The order of the low levels of BeH₄⁶⁺ (flat bow tie, R = 1.5 bohr)

Two electrons move in the continuum around fixed nuclei: the equilateral triangles Be–H(1)–H(2) and Be–H(3)–H(4), of side R, point in opposite directions from Be, in one plane, with H(1) on the same side as H(3), where R = 1.5. In atomic units Ĥ = h₁ + h₂ + 1/r₁₂, with h = −∇²/2 − 4/r_Be − 1/r_H(1) − 1/r_H(2) − 1/r_H(3) − 1/r_H(4). Energies omit the nuclear repulsion, 2·1/1.5 + 4·4/1.5 + 2·1/2.598 + 2·1/3 ≈ 13.436. The point group is D2h, with Be at (0, 0, 0) and H(1) at (−1.30, 0.75, 0) and the others placed by symmetry. Levels are numbered 1¹Ag, 2¹Ag, … in each sector. How much of their order can be proved?

Bounds are rounded outwards (lower ones down, upper ones up). Gaps come from the printed numbers.

The states of h below −1.47 are counted by the eigenvalues above 1 of its Birman–Schwinger kernel. Expanding that in 1925 Sturmians, with a bound on the rest, shows that eigenvalue number 31 is at most 0.976, so there are only 30: 8×ag + 5×b₃u + 5×b₂u + 5×b₁u + 2×b₁g + 2×b₂g + 2×b₃g + au. Gaussian orbitals |i⟩ approximate those, and 2×b₂u + 2×b₁u + b₁g + 2×b₃u + 4×ag + b₂g + b₃g more allow for correlation. Bounds on their residuals prove h ≥ Σ eᵢ|i⟩⟨i| − 1.47(1 − P), where P projects on all 43. These are the main ones used below, with their radius about the centre of charge, their mean inverse distance from each kind of centre (which shows where they sit) and their e:

orbital | √⟨r²⟩ | ⟨1/r_Be⟩ | ⟨1/r_H(1)⟩ | e
1ag | 0.433 | 4.00 | 0.67 | −10.678
1b₃u | 1.26 | 1.02 | 0.77 | −4.969
2ag | 1.43 | 1.09 | 0.73 | −4.661
1b₂u | 1.22 | 1.07 | 0.67 | −4.559
1b₁u | 1.2 | 1.12 | 0.59 | −4.321
1b₁g | 1.7 | 0.67 | 0.76 | −3.437
3ag | 1.7 | 0.75 | 0.62 | −3.159
1b₂g | 1.9 | 0.64 | 0.56 | −2.884
2b₃u | 2.1 | 0.78 | 0.60 | −2.851
4ag | 1.9 | 0.64 | 0.51 | −2.719
1b₃g | 1.9 | 0.63 | 0.50 | −2.688
2b₂u | 2.1 | 0.73 | 0.60 | −2.671

Without repulsion a configuration has its bare energy, the sum of its e. A state with an electron outside P is only known to lie above −10.678 − 1.47 = −12.148, a ceiling on every bound from these orbitals. Bazley's projection restores part of the repulsion: by Cauchy–Schwarz, 1/r₁₂ is at least the operator that is (Q r₁₂ Q)⁻¹ on a set Q of configurations and 0 elsewhere, so that replacement lowers every level. Here Q holds all 1849 products, and the true Ĥ in the same space gives upper bounds (43 s). Each gap is relative to the level's distance below the one-electron ion at −10.668.

level | leading configuration (uncertified) | its bare energy | lower | upper | gap
1¹Ag | (1ag)² 98% | −10.678 − 10.678 = −21.356 | −19.213 | −18.980 | 2.8%
1³B₃u | 1ag 1b₃u 98% | −10.678 − 4.969 = −15.647 | −14.777 | −14.754 | 0.56%
1¹B₃u | 1ag 1b₃u 96% | −10.678 − 4.969 = −15.647 | −14.703 | −14.665 | 0.95%
1³Ag | 1ag 2ag 98% | −10.678 − 4.661 = −15.339 | −14.566 | −14.544 | 0.57%
2¹Ag | 1ag 2ag 95% | −10.678 − 4.661 = −15.339 | −14.444 | −14.377 | 1.8%
1³B₂u | 1ag 1b₂u 97% | −10.678 − 4.559 = −15.237 | −14.340 | −14.315 | 0.69%
1¹B₂u | 1ag 1b₂u 95% | −10.678 − 4.559 = −15.237 | −14.259 | −14.217 | 1.2%
1³B₁u | 1ag 1b₁u 97% | −10.678 − 4.321 = −14.999 | −14.069 | −14.044 | 0.74%
1¹B₁u | 1ag 1b₁u 95% | −10.678 − 4.321 = −14.999 | −13.976 | −13.933 | 1.3%
1³B₁g | 1ag 1b₁g 99% | −10.678 − 3.437 = −14.115 | −13.483 | −13.452 | 1.1%
1¹B₁g | 1ag 1b₁g 98% | −10.678 − 3.437 = −14.115 | −13.480 | −13.447 | 1.2%
2³Ag | 1ag 3ag 97% | −10.678 − 3.159 = −13.837 | −13.189 | −13.167 | 0.88%
3¹Ag | 1ag 3ag 94% | −10.678 − 3.159 = −13.837 | −13.167 | −13.135 | 1.3%
1³B₂g | 1ag 1b₂g 97% | −10.678 − 2.884 = −13.562 | −12.962 | −12.942 | 0.88%
1¹B₂g | 1ag 1b₂g 97% | −10.678 − 2.884 = −13.562 | −12.960 | −12.939 | 0.92%
2³B₃u | 1ag 2b₃u 93% | −10.678 − 2.851 = −13.529 | −12.891 | −12.860 | 1.4%
2¹B₃u | 1ag 2b₃u 87% | −10.678 − 2.851 = −13.529 | −12.834 | −12.783 | 2.4%
3³Ag | 1ag 4ag 97% | −10.678 − 2.719 = −13.397 | −12.808 | −12.785 | 1.1%
4¹Ag | 1ag 4ag 95% | −10.678 − 2.719 = −13.397 | −12.803 | −12.779 | 1.1%
1³B₃g | 1ag 1b₃g 97% | −10.678 − 2.688 = −13.366 | −12.785 | −12.763 | 1.1%
1¹B₃g | 1ag 1b₃g 97% | −10.678 − 2.688 = −13.366 | −12.783 | −12.760 | 1.1%
2³B₂u | 1ag 2b₂u 93% | −10.678 − 2.671 = −13.349 | −12.732 | −12.699 | 1.6%

The same calculation puts every other level at −12.682 or above, so exactly 11·1 + 11·3 = 44 states lie lower, counting each level's spin and spatial degeneracy. The proved order is 1¹Ag < 1³B₃u < 1¹B₃u < 1³Ag < 2¹Ag < 1³B₂u < 1¹B₂u < 1³B₁u < 1¹B₁u < {1³B₁g, 1¹B₁g} < {2³Ag, 3¹Ag} < {1³B₂g, 1¹B₂g} < 2³B₃u < {2¹B₃u, 3³Ag, 4¹Ag, 1³B₃g, 1¹B₃g} < 2³B₂u, with chains of overlapping enclosures in braces. Within braces, 3³Ag lies below 1¹B₃g.

Separate Temple–Lehmann bounds with correlated Gaussians narrow 1¹Ag to [−18.99297378, −18.99296605], 1³B₃u to [−14.756040, −14.755888] and 1¹B₃u to [−14.668485, −14.668291].

Where one configuration makes up at least half of both a triplet and a singlet of the same symmetry, the best of these enclosures test Hund's rule. The means are those of the pure configuration in each spin:

configuration | levels | ⟨r₁₂⟩ | ⟨1/r₁₂⟩ | singlet − triplet | lower level
1ag 1b₃u | 1³B₃u, 1¹B₃u | 1.27, 1.20 | 0.924, 1.06 | [0.087403, 0.087749] | triplet
1ag 2ag | 1³Ag, 2¹Ag | 1.42, 1.39 | 0.809, 1.01 | [0.100, 0.189] | triplet
1ag 1b₂u | 1³B₂u, 1¹B₂u | 1.24, 1.16 | 0.960, 1.12 | [0.056, 0.123] | triplet
1ag 1b₁u | 1³B₁u, 1¹B₁u | 1.20, 1.12 | 0.995, 1.17 | [0.068, 0.136] | triplet
1ag 1b₁g | 1³B₁g, 1¹B₁g | 1.69, 1.68 | 0.667, 0.676 | [−0.028, 0.036] | undecided
1ag 3ag | 2³Ag, 3¹Ag | 1.69, 1.68 | 0.685, 0.729 | [0.000, 0.054] | undecided
1ag 1b₂g | 1³B₂g, 1¹B₂g | 1.80, 1.79 | 0.638, 0.646 | [−0.018, 0.023] | undecided
1ag 2b₃u | 2³B₃u, 2¹B₃u | 1.95, 1.92 | 0.691, 0.802 | [0.026, 0.108] | triplet
1ag 4ag | 3³Ag, 4¹Ag | 1.83, 1.83 | 0.630, 0.643 | [−0.018, 0.029] | undecided
1ag 1b₃g | 1³B₃g, 1¹B₃g | 1.84, 1.84 | 0.624, 0.631 | [−0.020, 0.025] | undecided